TM gap above band 1 of a hexagonal photonic crystal of round rods, with plane group p3m1

Light in the plane of an infinite crystal obeys −∇²E = (2πν)² εE, for the field perpendicular to the plane, where ν is 1 over the vacuum wavelength. The cell is spanned by two unit vectors 120° apart. With centres in fractional coordinates, ε = 16 in discs of radius 0.12 centred at (0.2, 0.4), (0.2, 0.8) and (0.6, 0.8); and ε = 2 elsewhere. Bound max ν₁(k) and min ν₂(k) over the Brillouin zone.

Bounds, including that on |k|, are rounded outwards (lower ones down, upper ones up). So are the percentages that bound gap/midgap, which come from the printed bounds on ν.

Wave vectors are listed in the reciprocal basis, so exp(2πi G·r) is periodic for integers G = (h, j), and |G|² = (4/3)[h² + hj + j²]. The discs fill f = 3×π×0.12²/(√3/2) ≈ 0.1567 of the cell. So ε has mean 4.194 and Fourier coefficients 14 × f F S, where F = 2J₁(x)/x at x = 2π|G| × radius, and S is the mean of exp(−2πi G·r) over the centres. These are the first few, with each entry calculated from unrounded values:

G | G² | x | F | S | coefficient
(1, 0) | 4/3 | 0.87 | 0.908 | −0.064 − 0.438i | −0.127 − 0.873i
(1, 1) | 4 | 1.51 | 0.741 | −0.206 | −0.335
(2, 0) | 16/3 | 1.74 | 0.666 | −0.436 − 0.709i | −0.638 − 1.036i
(2, 1) | 28/3 | 2.30 | 0.468 | 0.539 | 0.554
(3, 0) | 12 | 2.61 | 0.358 | −0.436 + 0.709i | −0.343 + 0.557i
(2, 2) | 16 | 3.02 | 0.221 | 0.539 | 0.261
(3, 1) | 52/3 | 3.14 | 0.182 | −0.206 | −0.082

Write [g] for a function's matrix in the kept plane waves. Ritz's method, with [ε], gives upper bounds. By Cauchy–Schwarz, multiplication by a positive g is at least the operator that is [1/g]⁻¹ on those waves and 0 on the rest. Apply that to g = c − ε, with a constant c > 16. The omitted waves then decouple and see ε = c. So replacing [ε] by c − [1/g]⁻¹ gives lower bounds, so long as each omitted wave has |k + G|² ≥ cν².

For example, at k = (1/2, 0) keep the two waves with |k + G|² = 1/3, the next having 1. The better standing wave puts 0.1567 + 0.0630 of its square in the discs, so ν₁² ≤ (1/3)/(0.2197×16 + 0.7803×2), or ν₁ ≤ 0.257. For ν = 0.203, c ≈ 24.27, and the replacement's larger eigenvalue is c − 1/(0.2197×0.12092 + 0.7803×0.044903) ≈ 8.037, at most |k|²/ν² ≈ 8.089. So ν₁ ≥ 0.203 there.

Symmetry and time reversal leave 1/12 of the zone, a triangle with corners Γ = (0, 0), M = (1/2, 0) and K = (1/3, 1/3). There |k| ≤ 0.6667, so c = (least omitted |G| − 0.6667)²/0.44², rounded down, serves up to ν = 0.44. Where a coarse search puts the edges:

waves | next G² | c | ν₁ at K | ν₂ at M | time
13 | 16/3 | 13.9 | ≤ 0.272, no lower bound | ≤ 0.302, no lower bound | 4 ms
43 | 52/3 | 63.1 | [0.2621, 0.2663] | [0.2912, 0.2954] | 13 ms
121 | 48 | 202 | [0.26512, 0.26594] | [0.29417, 0.29488] | 62 ms
349 | 388/3 | 592 | [0.26570, 0.26586] | [0.29466, 0.29480] | 0.99 s

With 349 waves, the symmetry points and corners have:

k | vacuum ν² | ν₁ | ν₂
Γ | 0, 4/3 (×6) | [0.000, 0.001] | [0.409, 0.411]
M | 1/3 (×2) | [0.244, 0.245] | [0.294, 0.295]
K | 4/9 (×3) | [0.265, 0.266] | [0.312, 0.313]

The quadratic form is convex in k. So on a triangle, the top Ritz value in the centre's lowest state is greatest at a corner, and bounds ν₁ from above. Five triangles give ν₁ ≤ 0.2834:

corners | its ν there
Γ, M, (1/6, 1/6) | 0.0281, 0.2739, 0.1596
(1/6, 1/6), (1/3, 1/12), (1/4, 1/4) | 0.1614, 0.2066, 0.2320
(1/4, 1/4), (1/3, 1/12), (1/3, 5/24) | 0.2301, 0.2077, 0.2474
(1/4, 1/4), (1/3, 5/24), K | 0.2352, 0.2462, 0.2802
(1/3, 1/12), M, K | 0.2191, 0.2510, 0.2834

For ν₂, take the lower-bound form, replace it by its tangent in k at the centre, and add a large penalty, of rank one, on its own lowest state there. The least eigenvalue is then at most ν₂², and concave in k, so it's least at a corner. Five triangles give ν₂ ≥ 0.2730:

corners | its ν there
Γ, (1/4, 0), (1/6, 1/6) | 0.4045, 0.3676, 0.3595
(1/6, 1/6), (1/3, 1/12), K | 0.3581, 0.3263, 0.2864
(1/4, 0), (1/3, 1/12), (1/6, 1/6) | 0.3682, 0.3269, 0.3621
(1/4, 0), M, (1/3, 1/12) | 0.3647, 0.2730, 0.3290
(1/3, 1/12), M, K | 0.3197, 0.2820, 0.2917

Now bisect the worst cell repeatedly, each half keeping its parent's bound if that is better.

triangles | max ν₁ ≤ | min ν₂ ≥ | gap/midgap ≥ | time
1 + 1 | 0.3070 | 0.2604 | not proved | 0.4 s
5 + 5 | 0.2834 | 0.2730 | not proved | 2.4 s
20 + 20 | 0.2664 | 0.2940 | 9.8% | 10 s
80 + 80 | 0.2659 | 0.2946 | 10.2% | 40 s

So 0.2659 < ν < 0.2946 has no TM mode. Conversely ν₁ ≥ 0.2657 at K and ν₂ ≤ 0.2948 at M, which encloses both edges and limits the ratio to 10.4%. Before rounding, the cutoff's uncertainty in those two levels makes up nearly all of the enclosures' combined width. Those two Ritz states hold 80% and 63% of their electric energy where ε = 16.

TE modes fill this gap: band 1 runs from 0 at Γ to above 0.388 at K.

With 151 waves and other sizes:

radius | max ν₁ | min ν₂
0.105 | [0.286, 0.288] | [0.312, 0.314]
0.115 | [0.271, 0.273] | [0.300, 0.301]
0.125 | [0.258, 0.260] | [0.288, 0.289]
0.135 | [0.246, 0.248] | [0.277, 0.278]

Raising ε anywhere lowers every frequency, so 0.273 < ν < 0.288 stays free of TM modes even if each radius errs independently by up to 0.005.